Weighted clusters for a compass–Γ-type model on the pyrochlore lattice, K = (−1, −1), Γ = 0.2

Spins 1/2 with Pauli matrices σ = (X, Y, Z) sit on the infinite pyrochlore lattice (corner-sharing tetrahedra). Its 3D cell has four sites (A1 to A4), and A2(0,0,−1) is A2 shifted by (0,0,−1) cells. Each cell's twelve bonds form two symmetry classes:
class 1, K₁ = −1: x-bonds A1–A2, A1–A2(0,0,−1), A1–A3, A1–A3(1,0,0), A2–A4, A2–A4(0,1,1), A3–A4, A3–A4(−1,1,0) (making a connected net)
class 2, K₂ = −1: y-bonds A1–A4, A2–A3; z-bonds A1–A4(0,1,0), A2–A3(1,0,1) (making chains)
H = Σ K σᵞᵢσᵞⱼ + Γ Σ (σᵅᵢσᵝⱼ + σᵝᵢσᵅⱼ) counts each bond once, with Γ = 0.2. Here γ is the bond's own axis, and α and β are the other two. Bound the ground-state energy per site, e.

Bounds are rounded outwards (lower ones down, upper ones up). Unless stated otherwise, gaps and percentages come from the printed numbers.

Let k₁, k₂ be the means of ⟨σᵞσᵞ⟩ over each class and g₁, g₂ those of ⟨σᵅσᵝ + σᵝσᵅ⟩ over each class. Then e = −2k₁ − k₂ + 0.4 g₁ + 0.2 g₂. A symmetry that permutes the bonds' axes permutes X, Y and Z with them, by a rotation that includes time reversal if the permutation is odd. One bond is diagonal in Bell states, with levels 1, 1, −1.4, −0.6. Term by term, e ≥ −3 × 1.4 = −4.2000.

Any state bounds e from above. These repeat a unit along the given cell vectors, perhaps with commuting or disjoint gates on top, so that interval arithmetic can evaluate them on the infinite lattice.
optimized unit | repeated by | e ≤
four unentangled spins | (1,0,0) (0,1,0) (0,0,1) | −2.0104
four spins with 12 commuting gates exp(−iθSᶻSᶻ), one a bond, in local axes | (1,0,0) (0,1,0) (0,0,1) | −2.1032
one 16-site cluster | (1,1,1) (1,0,2) (1,−1,−1) | −2.0696
one 16-site cluster joined by three 4-site gates | (1,1,1) (1,0,2) (1,−1,−1) | −2.1046

For Anderson's cluster bound, spread one cell's total couplings, −8 for k₁, −4 for k₂, 1.6 for g₁ and 0.8 for g₂, over the matching terms in a cluster, to make an operator W. Averaged over its symmetry copies, ⟨W⟩ = 4e in the ground state, so e ≥ λ/4 for its lowest eigenvalue λ. The weights can be tuned, and other terms added with weights that cancel over equivalent places, since neither changes that average. These are five of 38 clusters tried with tuned weights, each the best trade-off of bound and simplicity in its size range, except IV, picked as a weaker contrast:
I, a tetrahedron with one of its twelve neighbours: A1, A2, A3, A4, A2(−1,0,−1)
II, A1 with its six neighbours: A1, A4, A4(0,1,0), A2, A3, A2(0,0,−1), A3(1,0,0)
III, A1 with its six neighbours and one further site: A1, A2(0,0,−1), A3(1,0,0), A4(0,1,0), A2, A3, A4, A2(−1,0,−1)
IV, a tetrahedron with four of its twelve neighbours: A1, A2, A3, A4, A1(0,−1,0), A4(0,1,0), A2(−1,0,−1), A3(1,0,1)
V, a triangle with eight of its ten neighbours: A1, A3, A4, A2, A2(−1,0,−1), A2(0,0,−1), A2(0,−1,−1), A1(0,−1,0), A4(0,1,0), A3(1,0,0), A3(1,−1,0)

The table has certified lower bounds on e, with the number of free weights in brackets. The gap is from a row's best bound to the best trial state's energy, relative to that energy's magnitude, 2.1046.
cluster | sites | bonds by class | equal weights | tuned weights | added pair terms | added four-site terms | gap | seconds
I | 5 | 4+3 | −2.3293 | −2.2698 (6) | −2.1712 (36) | −2.1687 (69) | 3.0% | 0.5
II | 7 | 8+4 | −2.2113 | −2.1783 (4) | −2.1140 (23) | not run | 0.45% | 0.7
III | 8 | 8+5 | −2.2574 | −2.1709 (22) | −2.1111 (203) | not run | 0.31% | 23
IV | 8 | 4+6 | −2.3413 | −2.2604 (2) | −2.1515 (13) | not run | 2.2% | 0.6
V | 11 | 12+7 | −2.2300 | −2.1525 (18) | not run | not run | 2.3% | 10
On III, tuned weights close 57% of the gap from −2.2574 and added pair terms 39%. The 7 sites of II beat the 8 of IV by 0.0375.

Number the sites of II from 1 to 7. Each row's terms share its weight evenly.
for | terms | equal weight | mean in a ground state of that W | tuned weight
k₁ | 1–4, 1–5, 1–6, 1–7 | −4 | 0.868 | −6.5
k₁ | 2–4, 2–5, 3–6, 3–7 | −4 | 0.893 | −1.5
k₂ | 1–2, 1–3 | −2 | 0.200 | −2.7
k₂ | 4–5, 6–7 | −2 | 0.297 | −1.3
g₁ | 1–4, 1–5, 1–6, 1–7 | 0.8 | −0.263 | 1.2
g₁ | 2–4, 2–5, 3–6, 3–7 | 0.8 | −0.516 | 0.4
g₂ | 1–2, 1–3 | 0.4 | −0.184 | 0.4
g₂ | 4–5, 6–7 | 0.4 | −0.275 | 0.4
Equal weights let g₁ be −0.516 on 2–4 but −0.263 on the equivalent 1–4. Tuning gives these two terms the weights 0.10 and 0.30, and both means become −0.272 in a mixture of the tuned W's lowest states. With these rounded weights, interval Cholesky factorization proves W ≥ −8.7159, so e ≥ −2.1790. The table's −2.1783 comes from a separate certificate, with the weights tuned to seven decimals.

That optimum still tells apart operators that the lattice makes equivalent. Added terms equalize the sets (a), (b) and (c) in turn, each the best of up to four tried, using seven of the 19 further free weights.
set | added terms | mean just before its turn | weight
(a) | X₁X₂, X₁X₃ | 0.885 | −2.56
(a) | X₄X₅, X₆X₇ | 0.936 | 2.56
(b) | X₁Y₆, X₁Y₇, X₁Z₄, X₁Z₅ | −0.125 | 0.14
(b) | Z₁X₄, Z₁X₅, Y₁X₆, Y₁X₇ | −0.018 | 1.02
(b) | X₂Z₄, X₂Z₅, X₃Y₆, X₃Y₇ | −0.123 | −0.74
(b) | Z₂X₄, Z₂X₅, Y₃X₆, Y₃X₇ | −0.200 | −0.42
(c) | Y₁Z₄, Y₁Z₅, Z₁Y₆, Z₁Y₇ | −0.104 | 1.79
(c) | Y₁Z₆, Y₁Z₇, Z₁Y₄, Z₁Y₅ | −0.129 | −1.66
(c) | Y₂Z₄, Y₂Z₅, Z₃Y₆, Z₃Y₇ | −0.116 | −0.37
(c) | Y₃Z₆, Y₃Z₇, Z₂Y₄, Z₂Y₅ | −0.117 | 0.24
The eight earlier weights are now −9.92, 1.92, −2.87, −1.13, 1.45, 0.15, 0.42, 0.38. With this rounding, W ≥ −8.4948, so e ≥ −2.1237, a gain of 0.0553. With unrounded weights, the three steps bring 47%, 41% and 12% of the gain. The table's −2.1140 comes from a separate certificate, with all 23 free weights tuned to seven decimals.

The best lower bound is the table's entry for III with added pair terms, whose certificate isn't printed. So −2.1111 ≤ e ≤ −2.1046, which is 0.0942 to 0.1007 below the unentangled state's −2.0104. Diagonalizing 16 sites with periods (1,1,1) (1,−1,1) (1,−1,−1) gives an uncertified −2.1056.
uncertified mean | optimum of cluster III | best trial state | difference × coefficient in e
k₁ | 0.9348 | 0.9457 | −0.0218
k₂ | 0.1475 | 0.1331 | 0.0144
g₁ | −0.1718 | −0.1429 | 0.0116
g₂ | −0.1267 | −0.1148 | 0.0024
The last column adds up to 0.0066, which differs from cluster III's gap of 0.0065 owing to rounding.

Retuning cluster III, without added terms, at other values of Γ gives these bounds, beside its uncertified means:
Γ | e ≥ | k₁ | k₂ | g₁ | g₂
−0.4 | −2.4773 | 0.71 | 0.31 | 0.60 | 0.65
−0.2 | −2.1844 | 0.89 | 0.21 | 0.31 | 0.41
0 | −2.0704 | 0.96 | 0.15 | 0.0002 | −0.0003
0.4 | −2.4075 | 0.79 | 0.25 | −0.52 | −0.42
0.6 | −2.7522 | 0.59 | 0.35 | −0.75 | −0.54
1 | −3.7672 | 0.28 | 0.52 | −1.03 | −0.63
Used as a trial state at another Γ, the original ground state has energy e + (2g₁ + g₂)(Γ − 0.2), which can't be below that row's bound. Since e ≤ −2.1046, Γ = 0.4 gives 2g₁ + g₂ ≥ (−2.4075 + 2.1046)/0.2 ≥ −1.515 and Γ = 0 gives 2g₁ + g₂ ≤ (−2.0704 + 2.1046)/(−0.2) ≤ −0.171.